Consistent marginals for the spin-½ compass–Heisenberg two-leg ladder with a field along x

Each cell n ∈ ℤ has spins aₙ and bₙ of length ½ (ħ = 1), and

H = Σₙ [−aₙ·aₙ₊₁ − bₙ·bₙ₊₁ + 2 (aˣₙaˣₙ₊₁ + bˣₙbˣₙ₊₁ + aᶻₙbᶻₙ) + 0.5 aₙ·bₙ − 0.25 (aˣₙ + bˣₙ)].

Bound the ground-state energy per cell, e, by requiring a cluster's density matrix to look translation invariant.

Gaps and percentages come from the printed, rounded numbers, unless stated otherwise.

On the consecutive sites a₁, b₁, a₂, b₂, a₃ (written a₁…a₃), sharing each term equally among its copies gives

K = −(1/2) (a₁·a₂ + a₂·a₃) − b₁·b₂ + aˣ₁aˣ₂ + aˣ₂aˣ₃ + 2 bˣ₁bˣ₂ + (1/4) (a₁·b₁ + a₂·b₂) + aᶻ₁bᶻ₁ + aᶻ₂bᶻ₂ − (1/12) (aˣ₁ + aˣ₂ + aˣ₃) − (1/8) (bˣ₁ + bˣ₂),

whose translates add up to H. The lowest of the 32 levels of K is −1.53782. So e ≥ −1.5379 (bounds are verified and rounded outwards). Averaged over translations, the true state has the same reduced density matrix (marginal) on a₁b₁a₂ and a₂b₂a₃, and minimizing ⟨K⟩ under that condition raises the bound to −1.4733. To see what matters, each row below requires one more operator to have the same mean on all its copies in the cluster. Each was picked for its gain and simplicity, from up to 13 tried at that step.

operator | copies' means in the previous optimal density matrix | e ≥ | part of the full gain so far | lost if only this row is dropped (from unrounded values)
aˣₙ | 0.20, −0.11, 0.35 | −1.5027 | 54% | 40%
aᶻₙbᶻₙ | −0.167, −0.151 | −1.4979 | 62% | 9%
bᶻₙaᶻₙ₊₁ | −0.143, −0.118 | −1.4933 | 69% | 23%
bˣₙaˣₙ₊₁ | 0.034, 0.014 | −1.4906 | 73% | 20%
bʸₙaʸₙ₊₁ | −0.038, −0.012 | −1.4790 | 91% | 17%
aₙ·bₙ | −0.262, −0.228 | −1.4780 | 93% | 0.7%
aʸₙbˣₙaʸₙ₊₁ | −0.002, 0.007 | −1.4776 | 93% | 0.7%

The multipliers of these conditions add terms that cancel between translates. Rounded, they give the certificate

K′ = −0.5 a₁·a₂ − 0.5 a₂·a₃ − b₁·b₂ + aˣ₁aˣ₂ + aˣ₂aˣ₃ + 2 bˣ₁bˣ₂ + 0.2 a₁·b₁ + 0.3 a₂·b₂ + 0.44 aᶻ₁bᶻ₁ + 1.56 aᶻ₂bᶻ₂ − 0.04 aˣ₁ − 0.19 aˣ₂ − 0.02 aˣ₃ − 0.125 bˣ₁ − 0.125 bˣ₂ − 0.96 bᶻ₁aᶻ₂ + 0.96 bᶻ₂aᶻ₃ + 0.9 bˣ₁aˣ₂ − 0.9 bˣ₂aˣ₃ − 0.86 bʸ₁aʸ₂ + 0.86 bʸ₂aʸ₃ − 0.1 aʸ₁bˣ₁aʸ₂ + 0.1 aʸ₂bˣ₂aʸ₃.

The lowest of the 32 levels of K′ is −1.4787. So e ≥ −1.4787. The last row's −1.4776 uses the multipliers before rounding, and the full −1.4733 uses all the conditions, in separate certificates.

Matrix-product states of bond dimension χ give e ≤ −1.230 (χ = 2), −1.308 (χ = 4) and −1.310 (χ = 8 to 32). The best product state found has −1.134, so the correlation energy is about 0.176. The table's three lower bounds impose no condition, equal means for the terms of H, and equal marginals. The gap from the third to −1.310 is given relative to the correlation energy.

best cluster tried of each length | states | no condition | terms of H | marginals | gap | time
a₁…b₂ | 16 | −1.710 | −1.710 | −1.710 | 227% | 0.03 s
a₁…a₃ | 32 | −1.5379 | −1.495 | −1.4733 | 93% | 0.04 s
b₁…a₄ | 64 | −1.424 | −1.387 | −1.354 | 25% | 0.07 s
a₁…a₄ | 128 | −1.417 | −1.356 | −1.342 | 18% | 0.4 s
a₁…b₄ | 256 | −1.406 | −1.343 | −1.342 | 18% | 6 s

Hence −1.342 ≤ e ≤ −1.310. The lower bound comes from the marginals on a₁…a₄, by a separate certificate that is not printed. On a₁…b₄, operators outside H close 3% of the gap left at −1.343.

uncertified mean (a selection) | optimum on 5 spins | on 8 | trial state
aₙ·aₙ₊₁ | 0.200 | 0.195 | 0.207
bₙ·bₙ₊₁ | 0.241 | 0.195 | 0.207
aˣₙaˣₙ₊₁ | −0.123 | −0.093 | −0.072
bˣₙbˣₙ₊₁ | −0.179 | −0.093 | −0.072
aₙ·bₙ | −0.236 | −0.365 | −0.352
aᶻₙbᶻₙ | −0.151 | −0.196 | −0.210
aˣₙ | 0.021 | 0.009 | 0.024
bˣₙ | 0.011 | 0.009 | 0.024

The optimum has entropy 1.02 bits on a₁…a₃ but 1.84 on a₁b₁a₂, a drop that no translation-invariant state can have. On a₁…b₄ the drop is 1.4 bits.

With coefficient g on O = aˣₙ + bˣₙ, equal marginals within a₁…a₄ and freshly optimized trial states with χ ≤ 16 give:

g | e ≥ | e ≤ | product state | gap | ⟨O⟩ at the optimum | in the trial state
−0.125 | −1.340 | −1.306 | −1.127 | 19% | 0.008 | 0.023
−0.25 | −1.342 | −1.310 | −1.134 | 18% | 0.018 | 0.047
−0.375 | −1.345 | −1.318 | −1.145 | 16% | 0.029 | 0.073
−0.5 | −1.351 | −1.329 | −1.161 | 13% | 0.086 | 0.101
−0.75 | −1.384 | −1.361 | −1.205 | 15% | 0.164 | 0.160